Josephson array at offset charge 1/2 on the zigzag chain: moment bootstrap

On the infinite zigzag chain (short bonds join i to i + 1, and long bonds i to i + 2), each site has a phase θ and an integer charge n = −i∂/∂θ. A site has 2 short bonds and 2 long bonds. With ν = n − 1/2 and θ_ij = θ_i − θ_j,
H = ½ Σ ν_i² − 0.1 Σ_short cos θ_ij − 0.025 Σ_long cos θ_ij.
Bound the ground-state energy per site, e.

Bounds and proved ranges are rounded outwards (lower ends down, upper ends up). Gaps come from the rounded bounds.

A first lower bound is an uncertainty relation. Let C + iS = 0.1 Σ_short exp i(θ − θ_j) + 0.025 Σ_long exp i(θ − θ_j) around a site, so that C² + S² ≤ 1/16. For A = ν − i(0.9)S, A†A ≥ 0 reads ν² ≥ 0.9C − 0.81S². A site's energy is at least ½ν² − ½C ≥ 0.405C² − 0.05C − 0.0253125, so e ≥ −0.027. Using instead ν² ≥ 1/4 and C ≤ 1/4 gives 0.

Trial states give the upper bounds 0.0897 from a mean-field product with ⟨n⟩ = 0.50 and |⟨exp iθ⟩| = 0.56; 0.0855 from a product of clusters of 4 sites; 0.0841, 0.0830, 0.0827 and 0.0827 from matrix-product states of bond dimension 2, 4, 8 and 12.

The bootstrap works with the moments of a large periodic lattice's ground state, which stays a ground state when averaged over the space group, complex conjugation, the global phase and (θ, ν) → (−θ, −ν). Let 1 be a neighbour of site 0 across a short bond and 2 be a neighbour across a long bond, with a prime for another such neighbour, and average over the choices. Products are Weyl-ordered. Then
e = ½⟨ν²⟩ − 0.1⟨cos(θ₀ − θ₁)⟩ − 0.025⟨cos(θ₀ − θ₂)⟩.
Minimizing this under constraints that the ground state obeys gives a lower bound. For any operators O, the matrix ⟨O†O′⟩ is positive (positivity), and ⟨[H, O]⟩ = 0 (stationarity). As no O can lower the energy, the matrix G(O, O′) = ½⟨O†[H, O′] + O′†[H, O]⟩ is positive too (stability). For example,
⟨[H, ν₀ exp i(θ₀ − θ₁)]⟩ = −0.05 − 0.05⟨cos(θ₁ − θ₁′)⟩ − 0.025⟨cos(θ₁ − θ₂)⟩ − ⟨ν₀ν₁ cos(θ₀ − θ₁)⟩ + ⟨ν₀² cos(θ₀ − θ₁)⟩ + 0.05⟨cos(2θ₀ − 2θ₁)⟩ + 0.05⟨cos(2θ₀ − θ₁ − θ₁′)⟩ + 0.025⟨cos(2θ₀ − θ₁ − θ₂)⟩ = 0
⟨[H, ν₀ exp i(θ₀ − θ₂)]⟩ = −0.0125 − 0.1⟨cos(θ₁ − θ₂)⟩ − 0.0125⟨cos(θ₂ − θ₂′)⟩ − ⟨ν₀ν₂ cos(θ₀ − θ₂)⟩ + ⟨ν₀² cos(θ₀ − θ₂)⟩ + 0.0125⟨cos(2θ₀ − 2θ₂)⟩ + 0.1⟨cos(2θ₀ − θ₁ − θ₂)⟩ + 0.0125⟨cos(2θ₀ − θ₂ − θ₂′)⟩ = 0
G(ν, ν) = 0.1⟨cos(θ₀ − θ₁)⟩ + 0.025⟨cos(θ₀ − θ₂)⟩
G(exp(iθ), exp(iθ)) = 1/2
G(ν exp(iθ), ν exp(iθ)) = 1/8 + (3/2)⟨ν²⟩ + 0.1⟨cos(θ₀ − θ₁)⟩ + 0.025⟨cos(θ₀ − θ₂)⟩
G(exp(iθ), ν exp(iθ)) = 1/4 + ⟨ν²⟩

The first rung is positivity for the operators 1, ν₀, and ν_j and exp ±iθ_0j for the 4 neighbours j of site 0. Later rungs add stationarity and stability, which grow with the moments in use, and these groups of operators (not counting any that the first rung has):
phases (29 operators): exp iθ within seven steps
far (42 operators): ν and exp iθ_ij on bonds with an end within two steps
two-step (20 operators): exp iθ_ik for two-step paths ijk that contain site 0
doubles (44 operators): exp 2iθ_ij on bonds at site 0, and exp ±i(θ_ji + θ_jk) for paths ijk that contain site 0
kicks (26 operators): exp iθ_i times 1, ν_i, ν_j or exp iθ_ij on the same bonds
currents (16 operators): ν_i exp ±iθ_ij there
integers: ⟨O†N(N − 1)O′⟩ is positive for phase factors O, as N = n₀ or n₀ + n_j is a whole number
Each dual certificate is checked in interval arithmetic. Its residual is controlled by a priori bounds from ⟨ν²⟩ ≤ 0.51, which holds because e is at most the energy of n = 0.

Each row keeps the earlier constraints. Where there was a choice, the first column shows the gap that each candidate would leave, and the best was taken. Gaps to 0.0827 are relative to the best trial state's gain over the state n = 0, which is 1/8 − 0.0827 = 0.0423.
gap if added | added | moments | largest matrix | e ≥ | gap | seconds (other candidates excluded)
– | first rung | 15 | 14 | −0.0152 | 231% | 0.02
phases 231%, far 228%, two-step 225%, doubles 215%, kicks 211%, currents 212%, integers 80%, stationarity 231%, stability 231% | integers | 89 | 14 | 0.0489 | 80% | 0.03
phases 80%, far 75%, two-step 74%, doubles 59%, kicks 28%, currents 30%, stationarity 80%, stability 80% | kicks | 107 | 26 | 0.0709 | 28% | 0.05
phases 21%, far 28%, two-step 28%, doubles 28%, currents 22%, stationarity 24%, stability 26% | phases | 179 | 50 | 0.0738 | 21% | 0.06
far 21%, two-step 21%, doubles 21%, currents 15%, stationarity 19%, stability 21% | currents | 183 | 50 | 0.0762 | 15% | 0.07
far 15%, two-step 15%, doubles 15%, stationarity 15%, stability 15% | two-step | 363 | 50 | 0.0764 | 15% | 0.1
far 15%, doubles 14%, stationarity 14%, stability 14% | doubles | 541 | 94 | 0.0769 | 14% | 0.3
far 14%, stationarity 13%, stability 13% | stationarity | 541 | 94 | 0.0771 | 13% | 0.3
far 13%, stability 13% | stability | 948 | 94 | 0.0773 | 13% | 2
– | far | 1246 | 130 | 0.0774 | 13% | 5
The last rung has 132 stationarity equations. Its gap is 209% without integers, 14% without currents and still 13% without any one of kicks, doubles, stability, stationarity, two-step, phases or far.

Some optimal moments of the first and last rungs follow. They are uncertified, and quantities at an optimum use their unrounded values. Extremizing a moment on the last rung, with the energy held below the best trial state's, proves a range for it. A dash marks a first-rung moment that isn't in e, or a range that wasn't calculated.
moment | first rung | last rung | proved range
⟨ν²⟩ | 0.030 | 0.258 | 0.253 to 0.274
⟨cos(θ₀ − θ₁)⟩ | 0.249 | 0.426 | 0.350 to 0.447
⟨cos(θ₀ − θ₂)⟩ | 0.21 | 0.35 | 0.20 to 0.43
⟨ν₀ν₁⟩ | – | −0.081 | –
⟨cos(2θ₀ − 2θ₁)⟩ | – | 0.006 | –
At the last optimum, G(exp(iθ), ν exp(iθ))² ≤ G(exp(iθ), exp(iθ)) G(ν exp(iθ), ν exp(iθ)) reads 0.508² ≤ 0.500 × 0.563. In all, 0.0774 ≤ e ≤ 0.0827.

With integers, kicks, phases, currents and two-step added, at other Josephson couplings:
factor | e ≥ | trial state's e | ⟨ν²⟩
1/4 | 0.1135 | 0.1154 | 0.2499 to 0.2567
1/2 | 0.1017 | 0.1051 | 0.249 to 0.267
2 | 0.019 | 0.032 | 0.25 to 0.36
4 | −0.114 | −0.092 | 0.26 to 0.49